Six particles of charge −1 and two of charge 3 in a parabolic dot, at coupling 0.008

In the 3D continuum and in oscillator units, H = Σ (pᵢ² + rᵢ²)/2 + 0.008Σ qᵢqⱼ/rᵢⱼ, with each pair counted once, q = −1 for six particles and q = 3 for two, and no exchange symmetry imposed. Bound the lowest energy E.

Final and intermediate bounds are rounded outwards (lower ones down, upper ones up). Gaps come from the printed numbers.

1. Hall and Post's identity. Σ pᵢ² = ((Σ pᵢ)² + Σ (pᵢ − pⱼ)²)/8, and the same holds for positions. A pair has r = rᵢⱼ, −i∇ = (pᵢ − pⱼ)/2 and g = 4qᵢqⱼ times the coupling. H is the centre of mass, at 3/2, plus 1/4 of a sum over pairs of h = −∇² + r²/4 + g/r, with g = 0.032 for 15 −− pairs, 0.288 for one ++ pair and −0.096 for twelve +− pairs. Replacing each h by its lowest level bounds E from below. That is an s level, so only s levels count here. At g = 0 the first two are 3/2 and 7/2. In the first, ⟨1/r⟩ = √(2/π), which is between 0.79788 and 0.79789, ⟨r⟩ is twice that, and 1/r has the variance 1 − 2/π < 0.3634.

2. Shared kinetic energy and Bazley. An attraction can take a share t of the kinetic energy, which makes a hydrogen atom at −g²/(4t) and leaves an oscillator scaled by √(1 − t). By Cauchy–Schwarz, a repulsion lifts the lowest level by at least g/⟨r⟩, up to the next s level (Bazley).
g = 0.032: h ≥ 1.5 + min(0.032/(2·0.79789), 2) ≥ 1.520052
g = 0.288: h ≥ 1.5 + min(0.288/(2·0.79789), 2) ≥ 1.680476
g = −0.096: h ≥ 1.5·√0.945 − 0.096²/(4·0.055) ≥ 1.416275
So E ≥ 3/2 + (15/4)·1.520052 + (1/4)·1.680476 + 3·1.416275 ≥ 11.86913.

3. Temple's inequality. In the ground state at g = 0, h has the mean 3/2 + g√(2/π) and the variance g²(1 − 2/π). If the mean is below the second s level, the lowest is at least mean − variance/(second − mean). A repulsion only raises levels, and for an attraction, Weyl's inequality bounds the second s level by the oscillator's second plus the atom's first.
g = 0.032: the second s level is at least 3.5, and the mean is between 1.525532 and 1.525533, so h ≥ 1.525532 − 0.3634·0.032²/(3.5 − 1.525533) ≥ 1.525343.
g = 0.288: the second s level is at least 3.5, and the mean is between 1.729790 and 1.729791, so h ≥ 1.729790 − 0.3634·0.288²/(3.5 − 1.729791) ≥ 1.712762.
g = −0.096: the second s level is at least 3.5·√0.964 − 0.096²/(4·0.036) ≥ 3.372, and the mean is between 1.423403 and 1.423404, so h ≥ 1.423403 − 0.3634·0.096²/(3.372 − 1.423404) ≥ 1.421684.
So E ≥ 3/2 + (15/4)·1.525343 + (1/4)·1.712762 + 3·1.421684 ≥ 11.91327.

4. A squeezed Gaussian. Any state's mean energy bounds E from above. Take the ground state without charges, and multiply the variance of each relative (Jacobi) mode by some u, which makes its energy 0.75(u + 1/u). A pair whose variance is multiplied by s has ⟨1/r⟩ = √(2/π)/√s. A like pair has its group's factor. The variance of a +− pair comes from each particle's offset from its group's centre, with the share (n − 1)/(2n) for a group of n, and the rest from the centres' separation. Take u = 1 for the five modes within the negative charges, 1 for the mode within the positive charges and 0.98 for the motion of one sign against the other. A +− pair's variance is then multiplied by 5/12 + 1/4 + (1/3)·0.98 = 149/150.
The relative oscillators give 0.75·(5·(1 + 1) + 1 + 1 + 0.98 + 1/0.98) ≤ 10.500307, and the charges 0.008·√(2/π)·(15 + 9 − 36/√(149/150)) ≤ −0.077366. So E ≤ 3/2 + 10.500307 − 0.077366 ≤ 11.92295.

Result: 11.91327 ≤ E ≤ 11.92295. Relative to the attraction in the free ground state, 12·0.024·√(2/π) ≈ 0.230, the gaps are 23.4% (shared kinetic energy and Bazley) and 4.2% (Temple). So the charges lower the energy from 12.

Second case. H = Σ (pᵢ² + rᵢ²)/2 + 0.02Σ qᵢqⱼ/rᵢⱼ, with each pair counted once, q = −1 for six particles and q = 3 for two, and no exchange symmetry imposed.

1. Hall and Post's identity. H is the centre of mass, at 3/2, plus 1/4 of a sum over pairs of h = −∇² + r²/4 + g/r, with g = 0.08 for 15 −− pairs, 0.72 for one ++ pair and −0.24 for twelve +− pairs.

2. Shared kinetic energy and Bazley.
g = 0.08: h ≥ 1.5 + min(0.08/(2·0.79789), 2) ≥ 1.550132
g = 0.72: h ≥ 1.5 + min(0.72/(2·0.79789), 2) ≥ 1.951190
g = −0.24: h ≥ 1.5·√0.87 − 0.24²/(4·0.13) ≥ 1.288337
So E ≥ 3/2 + (15/4)·1.550132 + (1/4)·1.951190 + 3·1.288337 ≥ 11.66580.

3. Temple's inequality.
g = 0.08: the second s level is at least 3.5, and the mean is between 1.563830 and 1.563831, so h ≥ 1.563830 − 0.3634·0.08²/(3.5 − 1.563831) ≥ 1.562628.
g = 0.72: the second s level is at least 3.5, and the mean is between 2.074476 and 2.074477, so h ≥ 2.074476 − 0.3634·0.72²/(3.5 − 2.074477) ≥ 1.942323, and step 2's value stays.
g = −0.24: the second s level is at least 3.5·√0.91 − 0.24²/(4·0.09) ≥ 3.178, and the mean is between 1.308507 and 1.308508, so h ≥ 1.308507 − 0.3634·0.24²/(3.178 − 1.308508) ≥ 1.297310.
So E ≥ 3/2 + (15/4)·1.562628 + (1/4)·1.951190 + 3·1.297310 ≥ 11.73958.

4. A squeezed Gaussian. Take u = 1 for the five modes within the negative charges, 1 for the mode within the positive charges and 0.94 for the motion of one sign against the other. A +− pair's variance is then multiplied by 5/12 + 1/4 + (1/3)·0.94 = 0.98.
The relative oscillators give 0.75·(5·(1 + 1) + 1 + 1 + 0.94 + 1/0.94) ≤ 10.502873, and the charges 0.02·√(2/π)·(15 + 9 − 36/√0.98) ≤ −0.197324. So E ≤ 3/2 + 10.502873 − 0.197324 ≤ 11.80555.

Result: 11.73958 ≤ E ≤ 11.80555. Relative to the attraction in the free ground state, 12·0.06·√(2/π) ≈ 0.574, the gaps are 24.3% (shared kinetic energy and Bazley) and 11.5% (Temple). So the charges lower the energy from 12.

Third case. H = Σ (pᵢ² + rᵢ²)/2 + 0.04Σ qᵢqⱼ/rᵢⱼ, with each pair counted once, q = −1 for six particles and q = 3 for two, and no exchange symmetry imposed.

1. Hall and Post's identity. H is the centre of mass, at 3/2, plus 1/4 of a sum over pairs of h = −∇² + r²/4 + g/r, with g = 0.16 for 15 −− pairs, 1.44 for one ++ pair and −0.48 for twelve +− pairs.

2. Shared kinetic energy and Bazley.
g = 0.16: h ≥ 1.5 + min(0.16/(2·0.79789), 2) ≥ 1.60026
g = 1.44: h ≥ 1.5 + min(1.44/(2·0.79789), 2) ≥ 2.40238
g = −0.48: h ≥ 1.5·√0.74 − 0.48²/(4·0.26) ≥ 1.06881
So E ≥ 3/2 + (15/4)·1.60026 + (1/4)·2.40238 + 3·1.06881 = 11.308.

3. Temple's inequality.
g = 0.16: the second s level is at least 3.5, and the mean is between 1.62766 and 1.62767, so h ≥ 1.62766 − 0.3634·0.16²/(3.5 − 1.62767) ≥ 1.62269.
g = 1.44: the second s level is at least 3.5, and the mean is between 2.64895 and 2.64896, so h ≥ 2.64895 − 0.3634·1.44²/(3.5 − 2.64896) ≥ 1.76350, and step 2's value stays.
g = −0.48: the second s level is at least 3.5·√0.83 − 0.48²/(4·0.17) ≥ 2.849, and the mean is between 1.11701 and 1.11702, so h ≥ 1.11701 − 0.3634·0.48²/(2.849 − 1.11702) ≥ 1.06866, and step 2's value stays.
So E ≥ 3/2 + (15/4)·1.62269 + (1/4)·2.40238 + 3·1.06881 ≥ 11.3921.

4. A squeezed Gaussian. Take u = 1 for the five modes within the negative charges, 1 for the mode within the positive charges and 0.9 for the motion of one sign against the other. A +− pair's variance is then multiplied by 5/12 + 1/4 + (1/3)·0.9 = 29/30.
The relative oscillators give 0.75·(5·(1 + 1) + 1 + 1 + 0.9 + 1/0.9) ≤ 10.50834, and the charges 0.04·√(2/π)·(15 + 9 − 36/√(29/30)) ≤ −0.40262. So E ≤ 3/2 + 10.50834 − 0.40262 ≤ 11.6058.

Result: 11.3921 ≤ E ≤ 11.6058. Relative to the attraction in the free ground state, 12·0.12·√(2/π) ≈ 1.15, the gaps are 25.9% (shared kinetic energy and Bazley) and 18.6% (Temple). So the charges lower the energy from 12.